Bounds on the magnetization of the Hubbard model on the chain of linked squares at n = 1

Spin-½ electrons move on an infinite one-dimensional lattice with sites A, B, C and D in each cell. Each cell's bonds, with the far end's cell offset in brackets, are of two types:
  α (in squares): A–B, A–C, B–D, C–D
  β (links): D–A(1)
Coordination numbers are 3 for A and D, and 2 for B and C.

  H = −Σ_bonds t T_ij + Σ_sites (U/2) q_i²,

with T_ij = Σ_σ (c†_iσ c_jσ + h.c.) and q_i = n_i − 1. Here t = 1 and U = 12. There is n = 1 electron per site. Let m be twice the total Sᶻ per site, and e(m) the lowest energy per site at that m. How large can m be in a ground state, with and without a field term −b m?

Bounds are rounded outwards (lower ones down, upper ones up), the lines' intercepts down and trial values Φ up; a tiny safety margin can shift even round values. Percentages come from the printed numbers, and the percentage of saturation is rounded up.

Lower bounds come from Anderson's argument. In a symmetry-averaged state equivalent terms have equal means, so one cell of H − 2bSᶻ has the same mean as any cluster operator h with the same total coefficient for each type of term. That mean is at least the lowest level of h over all particle numbers. The equivalent sites are A ~ D and B ~ C. The coefficients are optimized on the sites B0 C0 D0 A1, and then on A0 B0 C0 D0 A1 B1 C1 D1, there with T_ij and S_i·S_j allowed on further pairs (S_i the spin at i), in 8 s a point. Sites are named by position, so B1 is site B of cell 1. Upper bounds are from matrix-product states of bond dimension up to 56. The gap between the two is given relative to the energy 0.2635 that the lowest trial state gains over uncorrelated sites, filled at random so as to minimize just the on-site terms. These have energy 0.

At m = 1/4, with sites numbered from 1 as listed, the coefficients on four sites, at b = 0.19, round to
  h = −4(T_13 + T_23)/2 − T_34 + 12.03 q_3² − 0.03 q_4² + 12(q_1² + q_2²)/2 − 0.78 Sᶻ_3 + 0.02 Sᶻ_4 − 0.76(Sᶻ_1 + Sᶻ_2)/2.
With 0, 1, 2, … electrons the lowest levels are about 24.00, 10.42, 3.71, −1.569, −1.571, −1.569, 3.71, 10.42, 24.00. The proved minimum gives e ≥ [−1.5713 + 0.19]/4 ≥ −0.3454. A separate certificate, not shown, has less rounded coefficients, and its own minimum over all particle numbers gives −0.3447.

At m = 5/6, the coefficients on four sites, at b = 0.54, round to
  h = −4(T_13 + T_23)/2 − T_34 + 12.09 q_3² − 0.09 q_4² + 12(q_1² + q_2²)/2 − 1.8 Sᶻ_3 − 0.36 Sᶻ_4 − 2.16(Sᶻ_1 + Sᶻ_2)/2.
The levels are about 24.00, 9.88, 3.34, −2.155, −2.160, −2.155, 3.34, 9.88, 24.00. The proved minimum gives e ≥ [−2.1601 + 0.54 × 10/3]/4 ≥ −0.0901.

The table's other lower bounds, including all those on 8 sites, come from separate certificates that are not shown. Unless stated otherwise, what follows uses the better lower bound in each row. Full polarization is m = 1. Each certificate holds at every m, as a line of slope b below e(m).
m | lower bound, 4 sites | lower bound, 8 sites | upper bound | gap | the better bound's line
0 | −0.3576 | −0.2673 | −0.2635 | 1.4% | −0.2673
1/4 | −0.3447 | −0.2471 | −0.2399 | 2.7% | −0.2776 + 0.122m
1/2 | −0.2691 | −0.1978 | −0.1914 | 2.4% | −0.3328 + 0.27m
2/3 | −0.1799 | −0.1403 | −0.1372 | 1.2% | −0.389 + 0.373m
3/4 | −0.1350 | −0.1084 | −0.1053 | 1.2% | −0.4317 + 0.431m
5/6 | −0.0901 | −0.0723 | −0.0712 | 0.42% | −0.4332 + 0.433m
The fully polarized state is a single product state, with e(1) = 0 exactly.

Without a field, no line may lie above a trial energy at the ground state's m. Here the state with m = 0 reaches −0.2635, so m ≤ (−0.2635 + 0.2776)/0.122 ≤ 0.12. That is 12% of saturation at most. The lattice is bipartite with equal sublattices and half filled, so by Lieb's theorem finite periodic samples of even length have singlet ground states. By convexity and spin reversal e(0) is the minimum, so full polarization costs at least 0.0000 + 0.2635 = 0.2635 and at most 0.0000 + 0.2673 = 0.2673 per site. To beat the state with m = 5/6, saturation needs b ≥ (0.0000 + 0.0712)/(1/6) ≥ 0.427.

In a field, m minimizes e − bm. A line a + sm and a trial value Φ of e − bm then require a + (s − b)m ≤ Φ.
  At b = 0.08 the state with m = 0 reaches −0.2635, so m ≤ (−0.2635 + 0.2776)/(0.122 − 0.08) ≤ 0.34.
  At b = 0.18 the state with m = 1/4 reaches −0.2849, so m ≥ (−0.2849 + 0.2776)/(0.122 − 0.18) ≥ 0.12 and m ≤ (−0.2849 + 0.3328)/(0.27 − 0.18) ≤ 0.54.
  At b = 0.26 the state with m = 1/2 reaches −0.3214, so m ≥ (−0.3214 + 0.2776)/(0.122 − 0.26) ≥ 0.31 and m ≤ (−0.3214 + 0.3890)/(0.373 − 0.26) ≤ 0.60.
  At b = 0.34 the state with m = 2/3 reaches −0.3638, so m ≥ (−0.3638 + 0.3328)/(0.27 − 0.34) ≥ 0.44 and m ≤ (−0.3638 + 0.4317)/(0.431 − 0.34) ≤ 0.75.

Convexity also brackets the field that holds a given m between chords:
  m = 1/4: b ≥ (−0.2471 + 0.2635)/0.25 ≥ 0.06 and b ≤ (−0.1914 + 0.2471)/0.25 ≤ 0.23
  m = 1/2: b ≥ (−0.1978 + 0.2399)/0.25 ≥ 0.16 and b ≤ (−0.1372 + 0.1978)/(1/6) ≤ 0.37
  m = 2/3: b ≥ (−0.1403 + 0.1914)/(1/6) ≥ 0.30 and b ≤ (−0.0712 + 0.1403)/(1/6) ≤ 0.42
  m = 3/4: b ≥ (−0.1084 + 0.1372)/(1/12) ≥ 0.34 and b ≤ (0.0000 + 0.1084)/0.25 ≤ 0.44
  m = 5/6: b ≥ (−0.0723 + 0.1053)/(1/12) ≥ 0.39 and b ≤ (0.0000 + 0.0723)/(1/6) ≤ 0.44